Three lower bounds compared for a quartic potential on the line

(a) A particle on the line has H = −d²/dx² + V with V = 2x⁴ + x²/2 − 2|x| (ħ²/2m = 1). E₀ is its lowest energy among odd states. Bound E₀ by a solvable potential, by a factorization and by Temple's inequality.
(b) As in (a), with V = 2x⁴ + 2x² − 2|x|.

Bounds are rounded outwards (lower ones down, upper ones up), and energy variances are rounded up. Gaps, percentages and ratios of misses come from the rounded numbers as printed.

(a) Writing ψ = xf(|x|) makes f a radial function in 3 dimensions, with ∇²f = f″ + 2f′/x and weight x². Below, x stands for |x|.

The harmonic potential V₀ = 9x²/4 has levels eₙ = (3/2)(4n + 3). Since
  V − V₀ + 77/40 = 2x⁴ − 7x²/4 − 2x + 77/40 = 2(x² − 3/4)² + (5/4)(x − 4/5)² ≥ 0
min–max gives E₀ ≥ 9/2 − 77/40 = 103/40.

For real W(x), integrating ‖f′ + Wf‖² by parts gives H = A†A + U, with A = d/dx + W and U = V + div W − W², where div W = W′ + 2W/x (it is enough to treat f that vanish near x = 0). As A†A ≥ 0, E₀ ≥ inf U, and a number lies under U if the difference can be written with no negative term. With W = bx² + ax, U = (2 − b²)x⁴ − 2abx³ + (1/2 − a²)x² + (4b − 2)x + 3a, and inf U is largest near a = 1.12 and b = 0.781. For W = 3x²/4 + 9x/8,
  div W = 3x + 27/8 and W² = 9x⁴/16 + 27x³/16 + 81x²/64
  U = 23x⁴/16 − 27x³/16 − 49x²/64 + x + 27/8
  U − 83/25 = 23x⁴/16 − 27x³/16 − 49x²/64 + x + 11/200 = x(x − 1)²(23x/16 + 19/16) + (11/64)(x − 6/11)² + 17/4400 ≥ 0
so E₀ ≥ 83/25 = 3.32.

Let E₁ be the next level in this sector. The harmonic potential V₀ = 4x² has levels eₙ = 2(4n + 3). Since
  V − V₀ + 18/5 = 2x⁴ − 7x²/2 − 2x + 18/5 = x(x − 1)²(2x + 4) + (5/2)(x − 6/5)² ≥ 0
min–max gives E₁ ≥ 14 − 18/5 = 52/5. If E₁ ≥ ρ, then (H − E₀)(H − ρ) ≥ 0, so a state of mean energy η < ρ and variance σ² gives Temple's bounds η − σ²/(ρ − η) ≤ E₀ ≤ η.

For f = (1 + 3x)φ with φ = e^(−3x), (H − 4)f = (6x⁵ + 2x⁴ + 3x³/2 − 11x²/2 − 41x + 23)φ. Averaging over the normalized φ², ⟨xⁿ⁺¹⟩/⟨xⁿ⟩ = (n + 3)/6, so ⟨x⟩ = 1/2, ⟨x²⟩ = 1/3, ⟨x³⟩ = 5/18, ⟨x⁴⟩ = 5/18, ⟨x⁵⟩ = 35/108, ⟨x⁶⟩ = 35/81, ⟨x⁷⟩ = 35/54, ⟨x⁸⟩ = 175/162, ⟨x⁹⟩ = 1925/972 and ⟨x¹⁰⟩ = 1925/486. Then
  ‖f‖² = ⟨9x² + 6x + 1⟩ = 3 + 3 + 1 = 7
  (f, (H − 4)f) = ⟨18x⁶ + 12x⁵ + 13x⁴/2 − 15x³ − 257x²/2 + 28x + 23⟩ = 70/9 + 35/9 + 65/36 − 25/6 − 257/6 + 14 + 23 = 125/36
  ‖(H − 4)f‖² = ⟨36x¹⁰ + 24x⁹ + 22x⁸ − 60x⁷ − 2047x⁶/4 + 191x⁵/2 − 3x⁴/4 + 520x³ + 1428x² − 1886x + 529⟩ = 3850/27 + 3850/81 + 1925/81 − 350/9 − 71645/324 + 6685/216 − 5/24 + 1300/9 + 476 − 943 + 529 = 61903/324
so η = 4 + (125/36)/7 = 1133/252 and σ² = (61903/324)/7 − (125/252)² < 27.1. Thus E₀ ≥ 1133/252 − 27.1/(52/5 − 1133/252) > −0.10.

So 3.32 ≤ E₀ ≤ 4.50, a gap of 27% of the height above the bottom of the well (4.33). Numerically (uncertified) E₀ ≈ 3.559. On the same scale the lower bounds 2.57, 3.32 and −0.10 miss it by 23%, 5.5% and 85%, and the upper by 22%. Here the factorization comes 0.989/0.239 ≈ 4.1 times closer than the solvable potential.

(b) The harmonic potential V₀ = 4x² has levels eₙ = 2(4n + 3). Since
  V − V₀ + 32/15 = 2x⁴ − 2x² − 2x + 32/15 = 2(x² − 3/4)² + (x − 1)² + 1/120 ≥ 0
min–max gives E₀ ≥ 6 − 32/15 = 58/15.

With W = bx² + ax, U = (2 − b²)x⁴ − 2abx³ + (2 − a²)x² + (4b − 2)x + 3a, and inf U is largest near a = 1.49 and b = 0.696. For W = 7x²/10 + 3x/2,
  div W = 14x/5 + 9/2 and W² = 49x⁴/100 + 21x³/10 + 9x²/4
  U = 151x⁴/100 − 21x³/10 − x²/4 + 4x/5 + 9/2
  U − 111/25 = 151x⁴/100 − 21x³/10 − x²/4 + 4x/5 + 3/50 = (x − 1)²(151x²/100 + 23x/25 + 3/50) + x²/50 ≥ 0
so E₀ ≥ 111/25 = 4.44.

The harmonic potential V₀ = 25x²/4 has levels eₙ = (5/2)(4n + 3). Since
  V − V₀ + 111/25 = 2x⁴ − 17x²/4 − 2x + 111/25 = 2(x² − 13/10)² + (19/20)(x − 20/19)² + 7/950 ≥ 0
min–max gives E₁ ≥ 35/2 − 111/25 = 653/50 > 13.

For f = (1 + 3x)φ with φ = e^(−3x), (H − 5)f = (6x⁵ + 2x⁴ + 6x³ − 4x² − 44x + 22)φ. Averaging over the normalized φ², ⟨xⁿ⁺¹⟩/⟨xⁿ⟩ = (n + 3)/6, so ⟨x⟩ = 1/2, ⟨x²⟩ = 1/3, ⟨x³⟩ = 5/18, ⟨x⁴⟩ = 5/18, ⟨x⁵⟩ = 35/108, ⟨x⁶⟩ = 35/81, ⟨x⁷⟩ = 35/54, ⟨x⁸⟩ = 175/162, ⟨x⁹⟩ = 1925/972 and ⟨x¹⁰⟩ = 1925/486. Then
  ‖f‖² = ⟨9x² + 6x + 1⟩ = 3 + 3 + 1 = 7
  (f, (H − 5)f) = ⟨18x⁶ + 12x⁵ + 20x⁴ − 6x³ − 136x² + 22x + 22⟩ = 70/9 + 35/9 + 50/9 − 5/3 − 136/3 + 11 + 22 = 29/9
  ‖(H − 5)f‖² = ⟨36x¹⁰ + 24x⁹ + 76x⁸ − 24x⁷ − 508x⁶ + 40x⁵ − 424x⁴ + 616x³ + 1760x² − 1936x + 484⟩ = 3850/27 + 3850/81 + 6650/81 − 140/9 − 17780/81 + 350/27 − 1060/9 + 1540/9 + 1760/3 − 968 + 484 = 16696/81
so η = 5 + (29/9)/7 = 344/63 and σ² = (16696/81)/7 − (29/63)² < 29.3. Thus E₀ ≥ 344/63 − 29.3/(13 − 344/63) > 1.57.

So 4.44 ≤ E₀ ≤ 5.47, a gap of 20% of the height above the bottom of the well (5.05). Numerically (uncertified) E₀ ≈ 4.625. On the same scale the lower bounds 3.86, 4.44 and 1.57 miss it by 15%, 3.7% and 60%, and the upper by 17%. Here the factorization comes 0.765/0.185 ≈ 4.1 times closer than the solvable potential.